Raising a lower bound with T1 and T2 operators, a few at a time: 5 electrons in 5 orbitals of Al₄⁺ as a flat three-armed star with edges of 2.95 Å

Al₄⁺, as a flat three-armed star (centre last) with edges of 2.95 Å. We keep 5 electrons in 5 localized ROHF/6-31G orbitals of the doublet, and freeze the other 46. Filled in the mean field: 1 = s(Al4), 2 = π(Al1–Al4). Half filled: 3 = σ(Al2–Al4–Al3). Empty: 4 = p(Al2), 5 = π*(Al1–Al4).

Let a_p and b_p remove an up and a down electron from orbital p, and E_pq = a_p†a_q + b_p†b_q. Then H = Σ h_pq E_pq + ½ Σ (pq|rs) (E_pq E_rs − δ_qr E_ps) is defined by these rounded integrals, with h_pq = h_qp and (pq|rs) = (qp|rs) = (rs|pq). Any others are set to zero. That can drop small repulsion integrals, apart from their mean field, which we add to h. With that and the rounding, this H is only a model of the active space. Energies are in millihartree.
h11 = −1523, h22 = −1129, h33 = −1152, h44 = −909, h55 = −957, h24 = 76, h25 = 133, h45 = −35
(11|11) = 322, (11|22) = 233, (11|33) = 237, (11|44) = 179, (11|55) = 199, (22|22) = 204, (22|33) = 184, (22|44) = 160, (22|55) = 193, (33|33) = 217, (33|44) = 181, (33|55) = 154, (44|44) = 284, (44|55) = 125, (55|55) = 258
(12|12) = 34, (13|13) = 47, (14|14) = 8, (15|15) = 17, (23|23) = 7, (24|24) = 26, (25|25) = 48, (34|34) = 7, (35|35) = 3, (45|45) = 6
(11|24) = −31, (11|25) = −52, (11|45) = 23, (22|24) = −22, (22|25) = −22, (22|45) = 11, (33|24) = −7, (33|25) = −32, (33|45) = 11, (44|13) = 32, (44|24) = 41, (44|25) = −28, (55|24) = −28, (55|25) = 33, (55|45) = −2
(12|14) = −14, (12|15) = −23, (12|34) = 3, (13|24) = 14, (13|45) = −4, (14|15) = 10, (14|23) = 2, (15|34) = −2, (23|35) = −4, (24|25) = 2, (24|45) = −6, (25|45) = −14

E₀ is the lowest energy of this finite-basis H for 5 electrons with total spin 1/2. ⟨H⟩ is linear in the moments γ_pq = ⟨E_pq⟩ and Γ(pq|rs) = ⟨E_pq E_rs⟩ − δ_qr γ_ps, the spin-free one- and two-electron reduced density matrices (RDMs). As H is real, we can take the state to be real, with γ_pq = γ_qp and Γ(pq|rs) = Γ(rs|pq) = Γ(qp|sr). Minimizing ⟨H⟩ over all values of the moments that meet a chosen set of necessary conditions is a semidefinite program, and gives a lower bound (the variational 2-RDM method, or bootstrap).

Our operators are the excitations E_pq, the triplet excitations M_pq = √6 b_p†a_q, the singlet pairs S_pq = b_q a_p + b_p a_q, the triplet pairs T_pq = √6 a_q a_p, the hole pairs S† and T†, and c_p = √2 a_p and c†. The square roots only clear fractions. Averaging a state over all directions of its spin leaves γ and Γ unchanged, so we always do so, for trial states too. Then γ and Γ determine the averages of our operators' products, through ⟨a_p†a_q⟩ = γ_pq/2, ⟨a_p†b_r†b_s a_q⟩ = [2Γ(pq|rs) + Γ(ps|rq)]/6 and ⟨a_p†a_r†a_s a_q⟩ = [Γ(pq|rs) − Γ(ps|rq)]/6, and the same with a and b exchanged.

The N-representability conditions that we impose are:
- Sum rules, two for the number of electrons and one for the total spin: Σ γ_pp = 5, Σ_r Γ(pq|rr) = 4γ_pq and Σ Γ(pq|qp) = −4.
- The square O†O has ⟨O†O⟩ ≥ 0 for every real combination O of the operators in a chosen basis, so that their moment matrix ⟨A†B⟩ is positive semidefinite. It has a block for each type of operator, and the constant 1 counts as type E. Complete blocks give the P (S, T), Q (S†, T†) and G (E, M) conditions.

For a cubic operator O, the three-body terms cancel in the anticommutator {O†, O} = O†O + OO†, which we take as its square. So ⟨{O†, O}⟩ ≥ 0 is one more condition on the same moments (Erdahl). Cubic operators in the basis get blocks of their own, with entries ⟨{A†, B}⟩. The blocks Ec and Ma hold the products E_pq c_r (spin 1/2) and M_pq a_r (spin 3/2), and if complete they give the T2 condition. Sc and Ta hold S_pq c_r (spin 1/2) and T_pq a_r (spin 3/2), and give T1. Not all are independent, as S_pq c_r + S_qr c_p + S_rp c_q = 0.

This H is small enough to diagonalize, so we do that first. To make a trial state, we take the main kets of the exact lowest state, and optimize and round their amplitudes. This trial state, which we don't normalize, gives an upper bound. In its kets, pq creates the singlet pair a_p†b_q† + a_q†b_p†, pp creates a_p†b_p†, and a lone p creates a_p†.
ψ = 500|11 33 2⟩ + 103|11 33 5⟩ − 67|11 33 4⟩ − 28|22 33 5⟩ − 17|33 55 2⟩ − 16|11 22 5⟩ + 10|24 33 5⟩ + 9|11 22 4⟩ − 9|11 44 2⟩ − 8|22 33 4⟩ − 7|11 55 2⟩ + 6|11 45 2⟩ + 5|25 33 4⟩ − 4|13 22 4⟩ − 4|33 44 2⟩ + 3|15 34 2⟩ + 3|33 55 4⟩ − 2|33 44 5⟩ + |13 24 5⟩ + |13 44 2⟩
Its energy is U ≈ −4299.352, and its correlation energy, counted from the determinant of its most occupied natural orbitals, is 3.3. The orbitals hold 1.99, 0.95, 2.00, 0.02 and 0.05 electrons, each rounded separately. By the gap we mean U minus the lower bound, and by a gain or loss a rise or fall of the lower bound. We also use E₀ to judge our progress and decide when to stop.

We start with every linear and quadratic operator in the basis. The bound is then −4300.216.

At each step we look for single operators or small groups that would rule out the current minimizer, and shortlist them, mainly by cheap estimates that use ψ. We try each candidate by solving again, and keep the one that raises the bound most per operator. Those that we show or work through are picked afterwards: the winner, and a sample that favours large gains and violations. Choices are made before rounding, and ties or very near ties are broken arbitrarily. Gains, losses and computed bounds follow from the rounded gaps, so a very small gain or loss shows as zero. Moments, matrix entries, weights and other diagnostics are each rounded from unrounded values, so they can disagree in the last digits, or show as zero when small. Numbers are computed in floating point unless they are called proved. Proved bounds are rounded outwards, and the windows between them come from the printed numbers, as do percentages. By the minimizer we mean the optimal moments, taken near their analytic centre if they aren't unique.

In tables, O combines the new operators, and perhaps some already in the basis, so that its square has a negative average at the minimizer.

Steps 1 to 7, showing only what we keep:
step | gap | add | O | ⟨{O†, O}⟩ | in ψ | gain
1 | 0.864 | S12c5, S22c1, S55c1 | S55c1 − 0.4 S12c5 + 0.2 S22c1 | −0.028 | 0.0041 | 0.095
2 | 0.769 | S23c4, S23c5 | S23c5 − 0.7 S23c4 | −0.022 | 0.0056 | 0.062
3 | 0.707 | S35c4 | S23c4 − 0.6 S23c5 − 0.2 S35c4 | −0.0062 | 0.0012 | 0.026
4 | 0.681 | S14c2 | S55c1 + 0.7 S14c2 − 0.5 S23c4 + 0.3 S22c1 | −0.0039 | 0.0071 | 0.024
5 | 0.657 | S45c1 | S55c1 + 0.8 S45c1 + 0.3 S22c1 | −0.0037 | 0.0028 | 0.034
6 | 0.623 | S12c4 | S23c5 − 0.9 S23c4 − 0.6 S12c4 + 0.1 S35c4 | −0.0047 | 0.0048 | 0.025
7 | 0.598 | S24c3 | S55c1 + 0.6 S14c2 + 0.4 S12c4 + 0.4 S24c3 + 0.3 S22c1 | −0.0028 | 0.0066 | 0.027

The dual solution is a certificate: it writes ⟨H⟩ as the bound plus nonnegative terms, such as weighted squares. A term's slack is its value in ψ, so the slacks add up to the gap and show where the bound, or ψ, falls short. In a tight certificate, an operator's square can therefore have a large weight only if the operator nearly annihilates ψ. A certificate's split into squares isn't unique, so squares that we quote in different places can come from different splits. If a square averages to −v at the minimizer, forcing it up to zero should raise the bound by about kv²/2, where k is its stiffness. A new operator often gains more than that, since it allows other squares too. One extra solve gives the stiffness of every square: 1/k = gᵀ(∇²Φ)⁻¹g, where g is the gradient of that average with respect to the independent moments, and Φ = −μ Σ log det is the interior-point solver's barrier, summed over the blocks and scalar inequalities, at the central path's point with μ = gap/200.

Step 8. The gap is 0.571. We try 23 candidates, and show 8.
Terms with most slack, taking at most one from each block: the square of E24 + 0.9 E13 + 0.69 E44 + 0.97 + … with weight 13 has 0.14; the square of M11 + 0.39 M55 + 0.15 M54 − 0.12 M25 + … with weight 34 has 0.08.
add | lowest eigenvector of the enlarged matrix | eigenvalue −v | eigenvector's square in ψ | k | kv²/2 | gain
M11a4, M31a4 | M11a4 − 0.3 M31a4 | −0.0031 | 0.0020 | 3800 | 0.018 | 0.020
M22a5, M33a5, M52a5 | M52a5 − 0.2 M22a5 + 0.2 M33a5 | −0.012 | 0.012 | 360 | 0.026 | 0.026
M51a2, M51a4, M51a5 | 0.9 M51a5 + 0.4 M51a4 − 0.1 M51a2 | −0.0039 | 0.0092 | 3300 | 0.025 | 0.016
S15c2 | 0.7 S15c2 + 0.3 S14c2 + 0.3 S12c4 + 0.3 S24c3 + … | −0.0032 | 0.0024 | 3100 | 0.016 | 0.032
S25c1 | 0.6 S25c1 − 0.4 S12c4 − 0.4 S14c2 − 0.2 S24c3 + … | −0.0027 | 0.0011 | 7900 | 0.029 | 0.032
S33c1 | 0.7 S55c1 + 0.4 S14c2 + 0.4 S12c5 + 0.016 S33c1 + … | −0.0011 | 0.0032 | 5700 | 0.003 | 0.009
S44c1 | 0.6 S45c1 + 0.4 S55c1 + 0.4 S14c2 + 0.4 S44c1 + … | −0.0021 | 0.0025 | 2900 | 0.006 | 0.017
S44c3 | 0.6 S12c4 + 0.4 S55c1 + 0.4 S12c5 − 0.05 S44c3 + … | −0.00074 | 0.0013 | 39000 | 0.011 | 0.017
We keep S15c2, which takes three electrons from s(Al4), π(Al1–Al4) and π*(Al1–Al4). Since S15c2 takes an electron from the nearly empty π*(Al1–Al4), and its adjoint puts an electron into the nearly full s(Al4), both nearly annihilate ψ, and its square averages to only 0.0039 there. The new certificate has S15c2 in the square of S15c2 + 0.83 S12c4 + 0.62 S14c2 + 0.57 S12c5 + …, with weight 6.9, and its cross terms with S15c2 supply 5.6 of the coefficient 20 of Γ(14|51) in ⟨H⟩.

Step 9. The gap is 0.539. We try 23 candidates, and show 7.
Slack in each block or other part of the certificate, leaving out any that rounds to zero: E 0.20, M 0.10, S 0.08, S† 0.10, Sc 0.06.
Gains from some candidates: M12a5, M51a2 and M51a5 → 0.020; M22a5, M33a5 and M52a5 → 0.029; S22c5, S24c5 and S55c2 → 0.017; S25c3 → 0.017; S33c1 → 0.021; S35c2 → 0.017; S44c1 → 0.009.
A larger group can help where its members can't. So when progress is slow, we may also add many of a block's operators at once, and repeatedly drop those that the certificate needs least. Of the groups along the way that are small enough for one step (never over 14) and keep over 15% of the gain that the pruning starts with, we take the one that gains most per operator. Blocks that are hardly violated or lack fewer than four operators are left out. A dash means that the operators added gain too little to be worth pruning, or that pruning left no such group. In block Ec the pruning starts from only 64 of the missing operators.
block | lowest eigenvalue if complete | missing operators | gain from all | group left by pruning | its gain | per operator
Ec | −0.016 | 125 | 0.445 | E11c1, E11c3, E12c2, E13c1, E15c5, E22c1, E24c1, E33c1, E42c1, E44c1, E51c2, E51c5, E52c1 | 0.232 | 0.018
Ma | −0.015 | 50 | 0.252 | M12a5, M51a2, M51a4, M51a5 | 0.060 | 0.015
Sc | −0.040 | 39 | 0.381 | S11c2, S11c4, S13c4, S13c5, S22c5, S33c2, S33c4, S33c5, S44c2, S45c2, S55c2, S55c4 | 0.243 | 0.020
Ta | −0.0061 | 10 | 0.026 | – | – | –
We keep S33c1, which takes three electrons from s(Al4) and σ(Al2–Al4–Al3).

Step 10. The gap is 0.518. We try 23 candidates, and show 10.
(a) The minimizer has γ55 = 0.055 (0.047 in ψ) and Γ(25|25) = −0.033 (0.000 in ψ; coefficient 48 in ⟨H⟩, counting every term with this moment). For A = S45c1, B = S55c1, C = S44c1 and D = S22c1,
⟨{A†, A}⟩ = 4 − 2γ11 − 2γ44 − 2γ55 + Γ(11|44) + Γ(11|55) + 2Γ(44|55) + 2Γ(45|54) = 0.00584
⟨{A†, B}⟩ = −4γ45 + 2Γ(11|45) + 4Γ(45|55) = −0.00812, ⟨{B†, B}⟩ = 8 − 4γ11 − 8γ55 + 4Γ(11|55) + 4Γ(55|55) = 0.0438
⟨{A†, C}⟩ = −4γ45 + 2Γ(11|45) + 4Γ(44|45) = −0.01018, ⟨{B†, C}⟩ = 4Γ(45|45) = 0.0152, ⟨{C†, C}⟩ = 8 − 4γ11 − 8γ44 + 4Γ(11|44) + 4Γ(44|44) = 0.0235
⟨{A†, D}⟩ = 4Γ(24|25) = 0.0126, ⟨{B†, D}⟩ = 4Γ(25|25) = −0.1317, ⟨{C†, D}⟩ = 4Γ(24|24) = −0.0490, ⟨{D†, D}⟩ = 8 − 4γ11 − 8γ22 + 4Γ(11|22) + 4Γ(22|22) = 0.481
So O = A + 0.5B + 0.4C + 0.15D has ⟨{O†, O}⟩ = −0.00067, against 0.0058 in ψ.
Adding S44c1 would give the enlarged matrix the lowest eigenvalue −0.0028, whose eigenvector's square has stiffness 3900, which suggests a gain of 0.015. It gains 0.036.
(b) The minimizer has Γ(55|55) = 0.014 (0.003 in ψ) and Γ(22|22) = 0.12 (0.01 in ψ). For A = M52a5 and B = M22a5,
⟨{A†, A}⟩ = 3γ55 − Γ(22|55) − 2Γ(25|52) − 3Γ(55|55) = 0.1129
⟨{A†, B}⟩ = 3γ25 − 3Γ(22|25) − 3Γ(25|55) = 0.562, ⟨{B†, B}⟩ = 3γ22 − 3Γ(22|22) − Γ(22|55) − 2Γ(25|52) = 2.64
So O = A − 0.2B has ⟨{O†, O}⟩ = −0.0063, against 0.013 in ψ.
Adding M22a5 and M52a5 would give eigenvalue −0.0064 and stiffness 740, so we expect 0.015. They gain 0.015, though neither helps alone.
(c) The minimizer has γ33 = 1.93 (2.00 in ψ) and Γ(13|44) = −0.006 (0.000 in ψ; coefficient 64 in ⟨H⟩). For A = M11a4 and B = M31a4,
⟨{A†, A}⟩ = 3γ11 − 3Γ(11|11) − Γ(11|44) − 2Γ(14|41) = −0.0004
⟨{A†, B}⟩ = 3γ13 − 3Γ(11|13) − 2Γ(13|44) − Γ(14|43) = 0.0103, ⟨{B†, B}⟩ = 3γ33 − 2Γ(11|33) + Γ(11|44) − Γ(13|31) − Γ(14|41) − 2Γ(33|44) − Γ(34|43) = 0.033
So O = A − 0.3B has ⟨{O†, O}⟩ = −0.0036, against 0.0024 in ψ.
Adding M11a4 and M31a4 would give eigenvalue −0.0033 and stiffness 4100, so we expect 0.022. They gain 0.024, and separately they gain 0.000 and 0.000.
Gains from other candidates: M11a4 and M31a2 → 0.016; M22a5, M33a5 and M52a5 → 0.031; S15c4 → 0.003; S22c5, S24c5 and S55c2 → 0.025; S25c3 → 0.016; S34c5 → 0.012; S45c3 → 0.012.
We keep S44c1, which takes three electrons from s(Al4) and p(Al2). Since S44c1 takes an electron from the nearly empty p(Al2), and its adjoint puts an electron into the nearly full s(Al4), both nearly annihilate ψ, and its square averages to only 0.035 there. The new certificate has S44c1 in the square of S15c2 + 0.9 S12c5 + 0.85 S12c4 + 0.67 S45c1 + 0.38 S44c1 + …, with weight 7.0, and its cross terms with S44c1 supply 7.1 of the coefficient 46 of Γ(11|45) in ⟨H⟩.

Step 11. The gap is 0.482. We try 22 candidates, and show 8.
The minimizer has Γ(55|55) = 0.013 (0.003 in ψ) and Γ(11|55) = 0.094 (0.083 in ψ). For A = M51a5, B = M51a2 and C = M12a5,
⟨{A†, A}⟩ = 3γ55 − Γ(11|55) − 2Γ(15|51) − 3Γ(55|55) = 0.1220
⟨{A†, B}⟩ = Γ(11|25) − Γ(12|51) − 3Γ(25|55) = 0.603, ⟨{B†, B}⟩ = 3γ55 + Γ(11|22) − 2Γ(11|55) − Γ(12|21) − Γ(15|51) − 2Γ(22|55) − Γ(25|52) = 2.99
⟨{A†, C}⟩ = −3Γ(12|15) = −0.179, ⟨{B†, C}⟩ = 3Γ(15|15) = −0.21, ⟨{C†, C}⟩ = 3γ11 − 2Γ(11|22) − 2Γ(11|55) − Γ(12|21) − Γ(15|51) + Γ(22|55) − Γ(25|52) = 2.85
So O = A − 0.2B + 0.05C has ⟨{O†, O}⟩ = −0.0062, against 0.0067 in ψ.
Adding M12a5, M51a2 and M51a5 would give eigenvalue −0.0061 and stiffness 1700, so we expect 0.032. They gain 0.021, though none of them helps alone.
Other candidates:
add | eigenvector | −v | in ψ | k | kv²/2 | gain
M11a4, M31a4 | M11a4 − 0.3 M31a4 | −0.0025 | 0.0020 | 4400 | 0.014 | 0.016
M11a5 | M11a5 | −0.00055 | 0.00043 | 21000 | 0.003 | 0.003
M22a5, M33a5, M52a5 | M52a5 − 0.2 M22a5 + 0.2 M33a5 | −0.011 | 0.012 | 440 | 0.027 | 0.033
S14c5 | 0.5 S12c5 − 0.5 S15c2 − 0.4 S14c5 + 0.3 S23c5 + … | −0.0013 | 0.0052 | 1600 | 0.001 | 0.004
S22c5, S24c5, S55c2 | S22c5 − 0.2 S24c5 − 0.2 S55c2 | −0.014 | 0.019 | 120 | 0.012 | 0.017
S25c3 | 0.7 S15c2 − 0.6 S55c1 + 0.3 S25c3 + 0.2 S23c5 + … | −0.0022 | 0.0025 | 5000 | 0.012 | 0.020
S35c2 | 0.7 S15c2 − 0.6 S55c1 − 0.4 S35c2 + 0.1 S12c5 + … | −0.0023 | 0.0026 | 4000 | 0.011 | 0.020
We keep S25c3, which takes three electrons from π(Al1–Al4), σ(Al2–Al4–Al3) and π*(Al1–Al4). The new certificate has S25c3 in the square of S15c2 − 0.48 S55c1 + 0.48 S12c5 + 0.33 S25c3 + …, with weight 9.5.

Step 12. The gap is 0.462. We try 22 candidates, and show 8.
The minimizer has γ22 = 1.00 (0.95 in ψ). For A = S22c5, B = S24c5 and C = S55c2,
⟨{A†, A}⟩ = 8 − 8γ22 − 4γ55 + 4Γ(22|22) + 4Γ(22|55) = 0.252
⟨{A†, B}⟩ = −4γ24 + 4Γ(22|24) + 2Γ(24|55) = 0.463, ⟨{B†, B}⟩ = 4 − 2γ22 − 2γ44 − 2γ55 + 2Γ(22|44) + Γ(22|55) + 2Γ(24|42) + Γ(44|55) = 1.87
⟨{A†, C}⟩ = 4γ25 − 4Γ(22|25) − 4Γ(25|55) = 0.749, ⟨{B†, C}⟩ = 2γ45 − 2Γ(22|45) − 2Γ(24|52) − 2Γ(45|55) = −0.04, ⟨{C†, C}⟩ = 8 − 4γ22 − 8γ55 + 4Γ(22|55) + 4Γ(55|55) = 3.64
So O = A − 0.3B − 0.21C has ⟨{O†, O}⟩ = −0.017, against 0.025 in ψ.
Adding S22c5, S24c5 and S55c2 would give eigenvalue −0.019 and stiffness 120, so we expect 0.022. They gain 0.032, though none of them helps alone.
Other candidates:
add | eigenvector | −v | in ψ | k | kv²/2 | gain
M11a4, M31a4 | M11a4 − 0.3 M31a4 | −0.0021 | 0.0018 | 4600 | 0.010 | 0.012
M22a5, M33a5, M52a5 | M52a5 − 0.2 M22a5 + 0.2 M33a5 | −0.011 | 0.012 | 450 | 0.027 | 0.031
M22a5, M42a5, M52a5 | 0.9 M52a5 − 0.2 M22a5 − 0.2 M42a5 | −0.0070 | 0.013 | 600 | 0.015 | 0.017
S14c5 | 0.5 S12c5 − 0.5 S15c2 − 0.5 S14c5 − 0.3 S12c4 + … | −0.0017 | 0.0053 | 1300 | 0.002 | 0.004
S22c3 | 0.6 S23c5 + 0.6 S15c2 + 0.4 S25c3 − 0.08 S22c3 + … | −0.0013 | 0.0034 | 9400 | 0.008 | 0.014
S34c5 | 0.8 S12c5 − 0.4 S15c2 − 0.3 S55c1 + 0.2 S34c5 + … | −0.0025 | 0.0041 | 3200 | 0.010 | 0.014
S55c3 | 0.7 S15c2 + 0.4 S25c3 + 0.4 S23c5 + 0.1 S55c3 + … | −0.0024 | 0.0031 | 9400 | 0.027 | 0.039
We keep S55c3, which takes three electrons from σ(Al2–Al4–Al3) and π*(Al1–Al4). The new certificate has S55c3 in the square of S15c2 + 0.47 S25c3 + 0.36 S23c5 + 0.12 S55c3 + …, with weight 16, and its cross terms with S55c3 supply −2.7 of the coefficient −8 of Γ(23|35) in ⟨H⟩.

Step 13. The gap is 0.423. We try 22 candidates, and show 4.
Gains from some candidates: M11a5 and M31a4 → 0.015; S11c2, S22c5, S24c5, S33c2 and S55c2 → 0.091; S11c2, S22c5, S24c5 and S55c2 → 0.065; S15c4 → 0.006.
We again add many operators at once and prune them. In block Ec the pruning starts from only 64 of the missing operators.
block | lowest eigenvalue if complete | missing operators | gain from all | group left by pruning | its gain | per operator
Ec | −0.013 | 125 | 0.341 | E11c1, E11c3, E12c2, E13c1, E15c5, E22c1, E24c1, E33c1, E42c1, E44c1, E51c2, E51c5, E52c1 | 0.181 | 0.014
Ma | −0.013 | 50 | 0.193 | M11a4, M11a5, M22a5, M31a2, M31a4, M33a5, M52a5 | 0.065 | 0.0093
Sc | −0.046 | 35 | 0.265 | S11c4, S22c5, S25c4, S33c2, S44c5, S45c2, S55c2 | 0.136 | 0.019
Ta | −0.0045 | 10 | 0.014 | – | – | –
We keep S11c4, S22c5, S25c4, S33c2, S44c5, S45c2 and S55c2.

Step 14. The gap is 0.287. We try 32 candidates, and show 7.
Slack by part: E 0.075, M 0.050, S 0.033, S† 0.030, T† 0.003, Sc 0.096.
The minimizer has Γ(11|33) = 3.938 (3.971 in ψ). For A = S13c5, B = S13c2 and C = S22c5,
⟨{A†, A}⟩ = 4 − 2γ11 − 2γ33 − 2γ55 + 2Γ(11|33) + Γ(11|55) + 2Γ(13|31) + Γ(33|55) = 0.0814
⟨{A†, B}⟩ = −2γ25 + Γ(11|25) + Γ(25|33) = 0.3920, ⟨{B†, B}⟩ = 4 − 2γ11 − 2γ22 − 2γ33 + Γ(11|22) + 2Γ(11|33) + 2Γ(13|31) + Γ(22|33) = 1.868
⟨{A†, C}⟩ = 4Γ(12|32) = −0.027, ⟨{B†, C}⟩ = −2Γ(12|35) − 2Γ(15|32) = −0.020, ⟨{C†, C}⟩ = 8 − 8γ22 − 4γ55 + 4Γ(22|22) + 4Γ(22|55) = 0.31
So O = A − 0.2B + 0.1C has ⟨{O†, O}⟩ = −0.0022, against 0.0024 in ψ.
Adding S13c2 and S13c5 would give eigenvalue −0.0042 and stiffness 2600, so we expect 0.023. They gain 0.027, and separately they gain 0.000 and 0.001.
Other candidates:
add | eigenvector | −v | in ψ | k | kv²/2 | gain
M11a2, M11a5 | 0.8 M11a5 + 0.6 M11a2 | −0.0014 | 0.00068 | 5000 | 0.005 | 0.006
M11a5 | M11a5 | −0.00091 | 0.00043 | 11000 | 0.005 | 0.005
S11c3 | 0.6 S25c3 − 0.5 S55c1 + 0.4 S15c2 − 0.022 S11c3 + … | −0.0013 | 0.0018 | 6700 | 0.006 | 0.022
S13c5 | 0.8 S22c5 − 0.4 S11c4 + 0.3 S25c4 + 0.04 S13c5 + … | −0.00014 | 0.0028 | 54000 | 0.001 | 0.001
S23c1, S35c1 | S35c1 − 0.2 S23c1 − 0.2 S22c5 + 0.05 S11c4 + … | −0.0046 | 0.00032 | 760 | 0.008 | 0.018
S55c4 | 0.9 S22c5 − 0.3 S11c4 + 0.3 S25c4 + 0.017 S55c4 + … | −0.0019 | 0.00076 | 25000 | 0.045 | 0.019
We keep S11c3, which takes three electrons from s(Al4) and σ(Al2–Al4–Al3). To see why S25c3 and S11c3 go together, note that S25c3|22 33 5⟩ = −0.5 S11c3|11 33 2⟩. These kets have amplitudes −28 and 500 in ψ, so they cancel in S25c3 − 0.028 S11c3. Its square averages to 0.0020 in ψ, against 0.0090 for S25c3 alone.

Step 15. The gap is 0.265. We try 30 candidates, and show 10.
The minimizer has Γ(11|22) = 1.903 (1.879 in ψ). For A = M11a2,
⟨{A†, A}⟩ = 3γ11 − 3Γ(11|11) − Γ(11|22) − 2Γ(12|21) = −0.00025
So O = A has ⟨{O†, O}⟩ = −0.00025, against 0.00083 in ψ.
Adding M11a2 would give eigenvalue −0.00025 and stiffness 8500, so we expect less than 0.001. It gains 0.000.
Other candidates:
add | eigenvector | −v | in ψ | k | kv²/2 | gain
M11a5 | M11a5 | −0.00086 | 0.00043 | 12000 | 0.004 | 0.005
S13c2, S13c4 | 0.7 S22c5 − 0.5 S13c4 − 0.3 S11c4 + 0.2 S25c4 + … | −0.0016 | 0.0016 | 17000 | 0.022 | 0.020
S13c2, S13c5 | 0.9 S13c5 + 0.2 S22c5 − 0.2 S13c2 − 0.1 S11c4 + … | −0.0035 | 0.0015 | 2500 | 0.015 | 0.020
S22c4 | 0.9 S22c5 − 0.3 S11c4 + 0.2 S25c4 − 0.03 S22c4 + … | −0.000090 | 0.0026 | 50000 | <0.001 | 0.001
S23c1, S35c1 | S35c1 − 0.2 S23c1 − 0.1 S22c5 + 0.05 S11c4 + … | −0.0045 | 0.00036 | 820 | 0.008 | 0.017
S33c4 | 0.8 S22c5 − 0.3 S11c4 − 0.3 S33c4 + 0.3 S25c4 + … | −0.00072 | 0.0019 | 28000 | 0.007 | 0.008
S33c5 | 0.8 S22c5 − 0.4 S11c4 + 0.3 S25c4 − 0.3 S33c5 + … | −0.0011 | 0.0031 | 2600 | 0.002 | 0.008
S34c1 | 0.8 S22c5 − 0.4 S11c4 + 0.3 S25c4 + 0.07 S34c1 + … | −0.00016 | 0.0027 | 53000 | 0.001 | 0.001
S55c4 | 0.9 S22c5 − 0.3 S11c4 + 0.3 S25c4 + 0.017 S55c4 + … | −0.0019 | 0.00073 | 27000 | 0.049 | 0.020
We keep S55c4, which takes three electrons from p(Al2) and π*(Al1–Al4).

Step 16. The gap is 0.245. We try 27 candidates, and show 10.
Terms with most slack: the square of E24 + 0.48 E13 − 0.46 E54 + 1.15 + … with weight 14 has 0.035; the square of M11 − 0.34 M25 + 0.33 M55 + 0.24 M54 + … with weight 28 has 0.030; the square of S44 + 0.71 S24 − 0.14 S25 − 0.12 S55 + … with weight 33 has 0.026.
The minimizer has Γ(11|55) = 0.0837 (0.0828 in ψ). For A = M11a5,
⟨{A†, A}⟩ = 3γ11 − 3Γ(11|11) − Γ(11|55) − 2Γ(15|51) = −0.0008
So O = A has ⟨{O†, O}⟩ = −0.00080, against 0.00043 in ψ.
Adding M11a5 would give eigenvalue −0.00080 and stiffness 11000, so we expect 0.004. It gains 0.004.
Other candidates:
add | eigenvector | −v | in ψ | k | kv²/2 | gain
M11a2 | M11a2 | −0.00036 | 0.00083 | 9000 | 0.001 | 0.001
M11a5, M31a4 | M11a5 + 0.1 M31a4 | −0.0012 | 0.00052 | 9600 | 0.007 | 0.009
S11c2 | 0.9 S22c5 + 0.3 S25c4 + 0.2 S45c2 + 0.03 S11c2 + … | −0.00047 | 0.00021 | 25000 | 0.003 | 0.004
S13c2, S13c5 | 0.9 S13c5 + 0.2 S22c5 − 0.2 S13c2 − 0.1 S11c4 + … | −0.0036 | 0.0013 | 2400 | 0.016 | 0.020
S14c5 | 0.5 S14c5 − 0.5 S15c2 − 0.4 S14c2 + 0.4 S23c4 + … | −0.00056 | 0.0012 | 5400 | 0.001 | 0.006
S15c4 | 0.5 S15c4 + 0.4 S15c2 + 0.4 S14c2 − 0.4 S23c4 + … | −0.00050 | 0.00092 | 7000 | 0.001 | 0.006
S22c3 | 0.4 S12c4 + 0.4 S25c3 + 0.4 S45c1 − 0.08 S22c3 + … | −0.00025 | 0.0013 | 59000 | 0.002 | 0.007
S23c1, S35c1 | S35c1 − 0.2 S23c1 − 0.03 S22c5 + … | −0.0043 | 0.00035 | 790 | 0.007 | 0.010
S45c3 | 0.5 S12c5 + 0.4 S23c4 + 0.4 S25c3 − 0.1 S45c3 + … | −0.00024 | 0.00069 | 44000 | 0.001 | 0.006
We keep S13c2 and S13c5. Note that S13c5|11 33 5⟩ = S13c2|11 33 2⟩. These kets have amplitudes 103 and 500 in ψ, so they cancel in S13c5 − 0.21 S13c2. Its square averages to 0.00086 in ψ, against 0.080 for S13c5 alone. The new certificate has S13c2 in the square of S13c5 + 0.27 S22c5 − 0.2 S13c2 − 0.14 S11c4 + …, with weight 7.4.

Step 17. The gap is 0.225. We try 25 candidates, and show 9.
The minimizer has Γ(11|55) = 0.0852 (0.0828 in ψ). For A = M11a5,
⟨{A†, A}⟩ = 3γ11 − 3Γ(11|11) − Γ(11|55) − 2Γ(15|51) = −0.0010
So O = A has ⟨{O†, O}⟩ = −0.0010, against 0.00043 in ψ.
Adding M11a5 would give eigenvalue −0.0010 and stiffness 13000, so we expect 0.007. It gains 0.006.
Other candidates:
add | eigenvector | −v | in ψ | k | kv²/2 | gain
S11c2 | 0.7 S13c5 − 0.6 S22c5 − 0.2 S11c4 − 0.06 S11c2 + … | −0.0017 | 0.00074 | 8400 | 0.012 | 0.011
S11c2, S13c4 | 0.7 S13c4 + 0.6 S11c4 − 0.3 S13c5 + 0.2 S13c2 + … | −0.0030 | 0.0010 | 1600 | 0.007 | 0.022
S11c5 | 0.8 S13c5 − 0.3 S11c4 − 0.3 S22c5 − 0.3 S11c5 + … | −0.0013 | 0.00086 | 6100 | 0.005 | 0.008
S13c4 | 0.6 S22c5 − 0.5 S13c4 − 0.5 S13c5 − 0.2 S11c4 + … | −0.0016 | 0.00056 | 9900 | 0.013 | 0.016
S15c4 | 0.5 S15c4 + 0.4 S15c2 − 0.4 S23c4 + 0.4 S14c2 + … | −0.00075 | 0.0011 | 5700 | 0.002 | 0.006
S34c1 | 0.7 S13c5 − 0.6 S22c5 − 0.2 S25c4 − 0.08 S34c1 + … | −0.00017 | 0.0012 | 25000 | <0.001 | 0.001
S34c5 | 0.6 S12c5 + 0.4 S23c4 − 0.4 S55c1 + 0.1 S34c5 + … | −0.00028 | 0.00050 | 28000 | 0.001 | 0.005
S44c3 | 0.6 S12c4 + 0.4 S12c5 + 0.4 S23c4 − 0.05 S44c3 + … | −0.00011 | 0.00067 | 41000 | <0.001 | 0.001
We keep S13c4, which takes three electrons from s(Al4), σ(Al2–Al4–Al3) and p(Al2). The new certificate has S13c4 in the square of S22c5 − 0.88 S13c4 − 0.47 S13c5 − 0.42 S11c4 + …, with weight 6.1, and its cross terms with S13c4 supply 5.0 of the coefficient 22 of Γ(33|45) in ⟨H⟩.

Step 18. The gap is 0.209. We try 25 candidates.
Slack by part: E 0.053, M 0.040, S 0.025, S† 0.018, T 0.002, T† 0.006, Sc 0.065.
As a check, we then solve for each operator not yet in block Sc, with these gains: S11c2 → 0.006; S11c5 → 0.008; S12c3 → 0.000; S14c3 → 0.000; S14c5 → 0.008; S15c3 → 0.000; S15c4 → 0.008; S22c3 → 0.005; S22c4 → 0.003; S23c1 → 0.000; S24c1 → 0.000; S24c5 → 0.000; S25c1 → 0.000; S33c4 → 0.000; S33c5 → 0.003; S34c1 → 0.000; S34c2 → 0.000; S34c5 → 0.005; S35c1 → 0.000; S35c2 → 0.000; S44c2 → 0.005; S44c3 → 0.002; S45c3 → 0.005.
The best of these is also the best of our candidates. We keep S11c5, which takes three electrons from s(Al4) and π*(Al1–Al4).

Step 19. The gap is 0.201. We try 24 candidates, and show 10.
(a) The minimizer has Γ(11|55) = 0.0856 (0.0828 in ψ). For A = M11a5,
⟨{A†, A}⟩ = 3γ11 − 3Γ(11|11) − Γ(11|55) − 2Γ(15|51) = −0.0010
So O = A has ⟨{O†, O}⟩ = −0.0010, against 0.00043 in ψ.
Adding M11a5 would give eigenvalue −0.0010 and stiffness 14000, so we expect 0.007. It gains 0.008.
(b) The minimizer has Γ(13|31) = −1.970 (−1.985 in ψ; coefficient 47 in ⟨H⟩). For A = M11a3,
⟨{A†, A}⟩ = 3γ11 − 3Γ(11|11) − Γ(11|33) − 2Γ(13|31) = −0.0012
So O = A has ⟨{O†, O}⟩ = −0.0012, against 0.00040 in ψ.
Adding M11a3 would give eigenvalue −0.0012 and stiffness 5200, so we expect 0.004. It gains 0.005.
Gains from other candidates: M11a2, M11a4 and M31a4 → 0.011; M11a3 and M31a3 → 0.009; S11c2 → 0.001; S22c3 → 0.003; S22c4 → 0.004; S23c1 and S35c1 → 0.006; S33c5 → 0.004; S44c2 → 0.004.
We keep M11a5, which takes two electrons from s(Al4) and π*(Al1–Al4) and puts one into s(Al4).

Step 20. The gap is 0.193. We try 40 candidates, and show 10.
(a) The minimizer has Γ(11|22) = 1.905 (1.879 in ψ). For A = M11a2, B = M31a4 and C = M13a5,
⟨{A†, A}⟩ = 3γ11 − 3Γ(11|11) − Γ(11|22) − 2Γ(12|21) = 0.0002
⟨{A†, B}⟩ = −Γ(12|43) − 2Γ(13|42) = 0.0056, ⟨{B†, B}⟩ = 3γ33 − 2Γ(11|33) + Γ(11|44) − Γ(13|31) − Γ(14|41) − 2Γ(33|44) − Γ(34|43) = 0.030
⟨{A†, C}⟩ = Γ(13|25) − Γ(15|23) = 0.003, ⟨{B†, C}⟩ = 0, ⟨{C†, C}⟩ = 3γ11 − 2Γ(11|33) − 2Γ(11|55) − Γ(13|31) − Γ(15|51) + Γ(33|55) − Γ(35|53) = 0.07
So O = A − 0.2B − 0.04C has ⟨{O†, O}⟩ = −0.0010, against 0.0017 in ψ.
Adding M11a2, M13a5 and M31a4 would give eigenvalue −0.0016 and stiffness 11000, so we expect 0.014. They gain 0.022, and separately they gain 0.001, 0.001 and 0.004.
(b) The minimizer has Γ(11|22) = 1.905 (1.879 in ψ). For A = M11a2 and B = M31a4,
⟨{A†, A}⟩ = 3γ11 − 3Γ(11|11) − Γ(11|22) − 2Γ(12|21) = 0.0002
⟨{A†, B}⟩ = −Γ(12|43) − 2Γ(13|42) = 0.0056, ⟨{B†, B}⟩ = 3γ33 − 2Γ(11|33) + Γ(11|44) − Γ(13|31) − Γ(14|41) − 2Γ(33|44) − Γ(34|43) = 0.030
So O = A − 0.2B has ⟨{O†, O}⟩ = −0.00084, against 0.0017 in ψ.
Adding M11a2 and M31a4 would give eigenvalue −0.0014 and stiffness 11000, so we expect 0.011. They gain 0.017, and separately they gain 0.001 and 0.004.
(c) The minimizer has Γ(14|41) = −0.0198 (−0.0182 in ψ; coefficient 8 in ⟨H⟩). For A = E14c1, B = E11c4 and C = E12c3,
⟨{A†, A}⟩ = 2γ11 − Γ(11|11) + Γ(11|44) + 2Γ(14|41) = 1.9886
⟨{A†, B}⟩ = −γ11 − Γ(11|11) = −3.9792, ⟨{B†, B}⟩ = 2γ11 + 2Γ(11|11) = 7.9585
⟨{A†, C}⟩ = Γ(13|42) = −0.0038, ⟨{B†, C}⟩ = Γ(12|43) = 0.002, ⟨{C†, C}⟩ = 2γ11 − Γ(11|33) + 2Γ(12|21) + Γ(22|33) = 0.02
So O = A + 0.5B + 0.1C has ⟨{O†, O}⟩ = −0.0013, against 0.00047 in ψ.
Adding E11c4, E12c3 and E14c1 would give eigenvalue −0.0011 and stiffness 12000, so we expect 0.007. They gain 0.009, though none of them helps alone.
Gains from other candidates: M11a3 → 0.003; M31a5 → 0.001; S14c5 → 0.006; S15c4 → 0.006; S22c4 → 0.003; S33c5 → 0.003; S44c2 → 0.004.
We keep M11a2 and M31a4. The new certificate has M31a4 in the square of M11a5 − 0.76 M11a2 + 0.16 M31a4, with weight 16, and its cross terms with M31a4 supply 7.8 of the coefficient 28 of Γ(13|42) in ⟨H⟩.

Step 21. The gap is 0.176. We try 43 candidates, and show 8.
add | eigenvector | −v | in ψ | k | kv²/2 | gain
E11c4, E14c1 | 0.9 E14c1 + 0.4 E11c4 | −0.0011 | 0.00031 | 9900 | 0.006 | 0.005
E11c4, E14c1, E14c3 | 0.9 E14c1 + 0.4 E11c4 + 0.06 E14c3 | −0.0012 | 0.00039 | 9800 | 0.007 | 0.006
M12a3 | 0.8 M11a2 + 0.6 M11a5 + 0.07 M12a3 − 0.07 M31a4 | −0.00014 | 0.00092 | 17000 | <0.001 | 0.000
M13a4, M13a5 | 0.9 M11a2 − 0.4 M11a5 − 0.1 M31a4 + 0.08 M13a4 + … | −0.00057 | 0.00086 | 23000 | 0.004 | 0.008
M13a5 | 0.7 M11a5 − 0.7 M11a2 + 0.1 M31a4 + 0.07 M13a5 | −0.00031 | 0.00078 | 47000 | 0.002 | 0.005
S14c5 | 0.7 S14c5 − 0.5 S14c2 + 0.3 S23c4 − 0.3 S15c2 + … | −0.0011 | 0.0019 | 2900 | 0.002 | 0.006
S15c4 | 0.6 S15c4 + 0.4 S14c2 − 0.3 S23c4 + 0.3 S45c1 + … | −0.0010 | 0.0014 | 4400 | 0.002 | 0.006
S22c3 | 0.5 S55c1 + 0.5 S45c1 + 0.4 S12c4 − 0.04 S22c3 + … | −0.000075 | 0.0010 | 160000 | <0.001 | 0.001
We keep S14c5, which takes three electrons from s(Al4), p(Al2) and π*(Al1–Al4). The new certificate has S14c5 in the square of S15c2 + 0.55 S14c2 + 0.53 S12c5 − 0.48 S14c5 + …, with weight 10, and its cross terms with S14c5 supply −10 of the coefficient −28 of Γ(25|54) in ⟨H⟩.

Step 22. The gap is 0.170. We try 51 candidates, and show 5.
Gains from some candidates: M11a4, M13a4 and M13a5 → 0.009; M13a5 → 0.004; S11c2, S34c1 and S35c1 → 0.006; S22c3 → 0.002; S44c2 → 0.002.
We again add many operators at once and prune them. In block Ec the pruning starts from only 64 of the missing operators.
block | lowest eigenvalue if complete | missing operators | gain from all | group left by pruning | its gain | per operator
Ec | −0.0047 | 125 | 0.107 | – | – | –
Ma | −0.0025 | 47 | 0.038 | M11a3, M12a5, M13a4, M13a5, M51a2, M51a5 | 0.012 | 0.0020
Sc | −0.0028 | 21 | 0.031 | S33c4, S33c5, S44c2 | 0.010 | 0.0033
Ta | −0.00045 | 10 | 0.000 | – | – | –
We keep M13a5, which takes two electrons from σ(Al2–Al4–Al3) and π*(Al1–Al4) and puts one into s(Al4).

Step 23. The gap is 0.166. We try 51 candidates, and show 7.
Terms with most slack: the square of S12c5 + 0.84 S15c2 + 0.84 S55c1 + 0.8 S12c4 + … with weight 7.3 has 0.025; the square of S44 + 0.68 S24 − 0.17 S25 − 0.15 S55 + … with weight 37 has 0.017; the square of E24 − 0.41 E11 − 0.36 E54 + 1.19 + … with weight 14 has 0.017.
add | eigenvector | −v | in ψ | k | kv²/2 | gain
M11a4, M13a4, M21a3 | 0.7 M11a2 + 0.7 M11a4 + 0.1 M11a5 − 0.1 M31a4 + … | −0.0011 | 0.0012 | 8100 | 0.005 | 0.008
M12a3 | M11a2 − 0.2 M11a5 − 0.1 M31a4 + 0.09 M12a3 + … | −0.00011 | 0.00093 | 29000 | <0.001 | 0.000
M13a4 | 0.9 M11a2 − 0.3 M11a5 − 0.1 M31a4 + 0.08 M13a4 + … | −0.00026 | 0.00081 | 27000 | 0.001 | 0.003
S11c2, S34c1, S35c1 | 0.6 S34c1 + 0.4 S35c1 − 0.4 S11c4 − 0.4 S13c4 + … | −0.0018 | 0.00063 | 1900 | 0.003 | 0.005
S33c5 | 0.7 S13c4 + 0.4 S13c5 + 0.3 S11c4 − 0.2 S33c5 + … | −0.00057 | 0.00039 | 8600 | 0.001 | 0.002
S34c1, S35c1 | 0.6 S34c1 − 0.5 S13c5 + 0.4 S35c1 − 0.2 S11c4 + … | −0.0011 | 0.00065 | 2500 | 0.002 | 0.003
S44c2 | 0.7 S13c5 + 0.6 S13c4 − 0.3 S22c5 − 0.008 S44c2 + … | −0.00019 | 0.00070 | 120000 | 0.002 | 0.002
We keep M13a4, which takes two electrons from σ(Al2–Al4–Al3) and p(Al2) and puts one into s(Al4).

Step 24. The gap is 0.163. We try 53 candidates, and show 4.
Gains from some candidates: M11a4 and M21a3 → 0.005; M12a3 → 0.001; S33c5 → 0.003; S34c5 → 0.003.
We again add many operators at once and prune them. In block Ec the pruning starts from only 64 of the missing operators.
block | lowest eigenvalue if complete | missing operators | gain from all | group left by pruning | its gain | per operator
Ec | −0.0044 | 125 | 0.100 | – | – | –
Ma | −0.0023 | 45 | 0.031 | M11a3, M11a4, M12a4, M12a5, M21a3, M31a5, M41a3, M51a2, M51a4, M51a5 | 0.014 | 0.0014
Sc | −0.0029 | 21 | 0.031 | S33c4, S33c5, S44c2 | 0.011 | 0.0037
Ta | −0.00026 | 10 | 0.000 | – | – | –
We keep S33c4, S33c5 and S44c2.

At steps 1 and 6 we also tried adding many operators at once and pruning them, but got no better small group. With 37 operators added, the bound is −4299.504 and the gap is 0.152. We stop here to keep the program small.

To judge what completing one block would gain, we can add up kv²/2 over the negative eigenvectors that it would have at the last minimizer:
block | lowest eigenvalue | Σ kv²/2 | gain
Ec | −0.0040 | 0.15 | 0.092
Ma | −0.0027 | 0.034 | 0.036
Sc | −0.0015 | 0.009 | 0.020
Ta | −0.000064 | <0.001 | 0.000
Completing every cubic block would leave a gap of 0.049.

To see which of the first 18 choices still matter, we take each out of the final basis in turn:
operators | gain when added | loss if removed now
S12c5, S22c1, S55c1 | 0.095 | 0.279
S23c4, S23c5 | 0.062 | 0.024
S35c4 | 0.026 | 0.003
S14c2 | 0.024 | 0.007
S45c1 | 0.034 | 0.030
S12c4 | 0.025 | 0.025
S24c3 | 0.027 | 0.010
S15c2 | 0.032 | 0.069
S33c1 | 0.021 | 0.019
S44c1 | 0.036 | 0.023
S25c3 | 0.020 | 0.017
S55c3 | 0.039 | 0.002
S11c4, S22c5, S25c4, S33c2, S44c5, S45c2, S55c2 | 0.136 | 0.212
S11c3 | 0.022 | 0.004
S55c4 | 0.020 | 0.008
S13c2, S13c5 | 0.020 | 0.061
S13c4 | 0.016 | 0.028
S11c5 | 0.008 | 0.003

The sum-of-squares certificate for the conditions that we chose, rounded to rational numbers and verified in exact arithmetic, proves E₀ ≥ −4299.504. These are some of its main squares:
weight | operator | slack
79 | S11† − 0.16 S13† + 0.13 S33† + 0.12 S22† + … | 0.004
17 | S15c2 + 0.93 S12c5 + 0.49 S12c4 + 0.41 S23c4 + … | 0.013
11 | S55c1 + 0.7 S45c1 + 0.53 S12c4 + 0.4 S12c5 + … | 0.023
11 | S13c5 + 0.33 S13c4 − 0.16 S13c2 + 0.15 S33c4 + … | 0.008
9.0 | S13c4 − 0.62 S22c5 + 0.55 S11c4 − 0.23 S25c4 + … | 0.006
3.0 | S22c5 + 0.29 S25c4 + 0.28 S45c2 − 0.2 S55c2 + … | 0.002

With the trial state, we have proved −4299.504 ≤ E₀ ≤ −4299.352, a window of 0.152, or 4.6% of ψ's correlation energy. Our earlier diagonalization gave E₀ ≈ −4299.370, so the lower bound is off by 0.134 and the upper by 0.018.